Glauber dynamics of the Ising model with mixed couplings on the ruby lattice 3.4.6.4

Every site of the ruby lattice 3.4.6.4 (each site has 2 hexagon bonds and 2 triangle bonds) has a spin + or −. A configuration's weight has a factor 5/3 per hexagon bond with equal spins and 5/6 per triangle bond with equal spins. At rate 1 each site is redrawn given the rest. Bound the generator's least nonzero decay rate Δ, for all large periodic systems whose sides are multiples of 6 cells.

All bounds and ranges are rounded outwards (lower limits down, upper ones up). The percentage width comes from the printed bounds.

Dobrushin's bound. A one-site difference between two coupled copies heals at rate 1. It spreads to a neighbour no faster than its influence, the total variation by which it changes that neighbour's law. So Δ ≥ 1 − Σ influence. Throughout, outside neighbours are treated as independent, even if shared or adjacent, which only adds cases. A site's law, as one neighbour (the partner) changes, with one row for each value of its odds:
other neighbours | odds +:− without the partner | P(+) if the partner is +, − | influence (decimals rounded up)
hexagon bond:
hexagon +, triangle ++ | 125:108 | 625/949, 25/61 | 0.2488
hexagon +, triangle +− | 5:3 | 25/34, 1/2 | 4/17
hexagon +, triangle −− | 12:5 | 4/5, 36/61 | 64/305
hexagon −, triangle ++ | 5:12 | 25/61, 1/5 | 64/305
hexagon −, triangle +− | 3:5 | 1/2, 9/34 | 4/17
hexagon −, triangle −− | 108:125 | 36/61, 324/949 | 0.2488
triangle bond:
hexagon ++, triangle + | 125:54 | 625/949, 25/34 | 0.0768
hexagon ++, triangle − | 10:3 | 25/34, 4/5 | 11/170
hexagon +−, triangle + | 5:6 | 25/61, 1/2 | 11/122
hexagon +−, triangle − | 6:5 | 1/2, 36/61 | 11/122
hexagon −−, triangle + | 3:10 | 1/5, 9/34 | 11/170
hexagon −−, triangle − | 54:125 | 9/34, 324/949 | 0.0768
With the largest influences rounded up, 1 − (2·0.2488 + 2·11/122) gives Δ ≥ 0.322.

Pairs. Minus the generator is a sum H of projectors hₓ = 1 − (conditional average over site x), which commute unless adjacent, so H² ≥ H + Σ{h,h′} over bonds. Also {h,h′} ≥ −c(h + h′), with c the two sites' maximal correlation given the rest. The largest distinct values:
bond | their odds without each other | joint weights | c²
hexagon | 125:108, 125:108 | [[15625,8100], [8100,11664]] | 0.0619
triangle | 5:6, 5:6 | [[25,36], [36,36]] | 396²/(61·72·61·72) = 121/14884
So the largest c on each bond equals the largest influence, and this gains nothing on Dobrushin.

The coefficient of h may depend on the other sites, which h leaves alone. An exact check shows {h,h′} + ah + a′h′ ≥ 0 with these a, listed by the site's odds without its partner, for partner +, −:
hexagon bond: 125:108 → 0.25, 0.26; 5:3 → 0.25, 0.23; 12:5 → 0.26, 0.2; 5:12 → 0.2, 0.26; 108:125 → 0.26, 0.25; 3:5 → 0.23, 0.25
triangle bond: 125:54 → 0.08, 0.08; 10:3 → 0.07, 0.07; 54:125 → 0.08, 0.08; 5:6 → 0.1, 0.09; 6:5 → 0.09, 0.1; 3:10 → 0.07, 0.07
Over its bonds, a site's a add up, for example, to 2·0.25 + 2·0.08 = 0.66 amid hexagon ++, triangle ++; 2·0.25 + 0.08 + 0.07 = 0.65 amid hexagon ++, triangle +−; 0.26 + 0.2 + 2·0.1 = 0.66 amid hexagon +−, triangle ++; 0.23 + 0.23 + 0.09 + 0.09 = 0.64 amid hexagon +−, triangle +−; 0.2 + 0.26 + 2·0.1 = 0.66 amid hexagon +−, triangle −−; 2·0.25 + 0.08 + 0.07 = 0.65 amid hexagon −−, triangle +−; 2·0.25 + 2·0.08 = 0.66 amid hexagon −−, triangle −−. The largest possible sum is 0.66, so Δ ≥ 0.34.

Clusters. A semidefinite program shares the products in H² among the bonds and the connected sets of k sites, so that each set's Σb{h,h′} + Σah is ≥ 0 for every boundary. Then Δ ≥ 1 − Σa, summed over the sets that contain a site.
k | shapes | boundary cases | Δ ≥ (each a constant) | Δ ≥ (each a depends on the neighbours) | unknowns in the latter | seconds
2 | 2 | 42 | 0.322 | 0.363 | 24 | 0.04
3 | 3 | 259 | 0.425 | 0.4501 | 100 | 0.4
4 | 7 | 1645 | 0.440 | 0.4513 | 273 | 17
Without the positive products of non-neighbours, k = 4 gives 0.4503.

Upper bound. Δ ≤ ⟨H²⟩/⟨H⟩ for any test function. Take Σεₓuₓ, with u = 1, −1 on +, − and ε having phases in multiples of π/3 whose differences have mean cosine 1 on hexagon bonds and −1/2 on triangle bonds (averaging over the pattern's symmetric images gives every such bond that mean). With dₓ = hₓuₓ, the ratio is 1 + 2Σ_bonds Re(ε*ε′)⟨dd′⟩/Σ_sites |ε|²⟨d²⟩. Each average lies between its extremes over all boundary conditions of a surrounding patch:
patch | ⟨d²⟩ | ⟨dd′⟩ hexagon | ⟨dd′⟩ triangle | Δ ≤
8 sites (0.02 s) | 0.841 to 0.883 | −0.207 to −0.193 | 0.0663 to 0.0718 | 0.488
10 sites (0.02 s) | 0.853 to 0.877 | −0.205 to −0.195 | 0.0672 to 0.0709 | 0.479
14 sites (0.04 s) | 0.863 to 0.873 | −0.204 to −0.198 | 0.0681 to 0.0701 | 0.469
20 sites (0.7 s) | 0.867 to 0.87 | −0.2018 to −0.201 | 0.0688 to 0.0695 | 0.4589
Per cell, the last is 1 + (−12·0.201 − 6·0.0688)/(6·0.87). So 0.4513 ≤ Δ ≤ 0.4589, a width of 1.7% of the upper bound.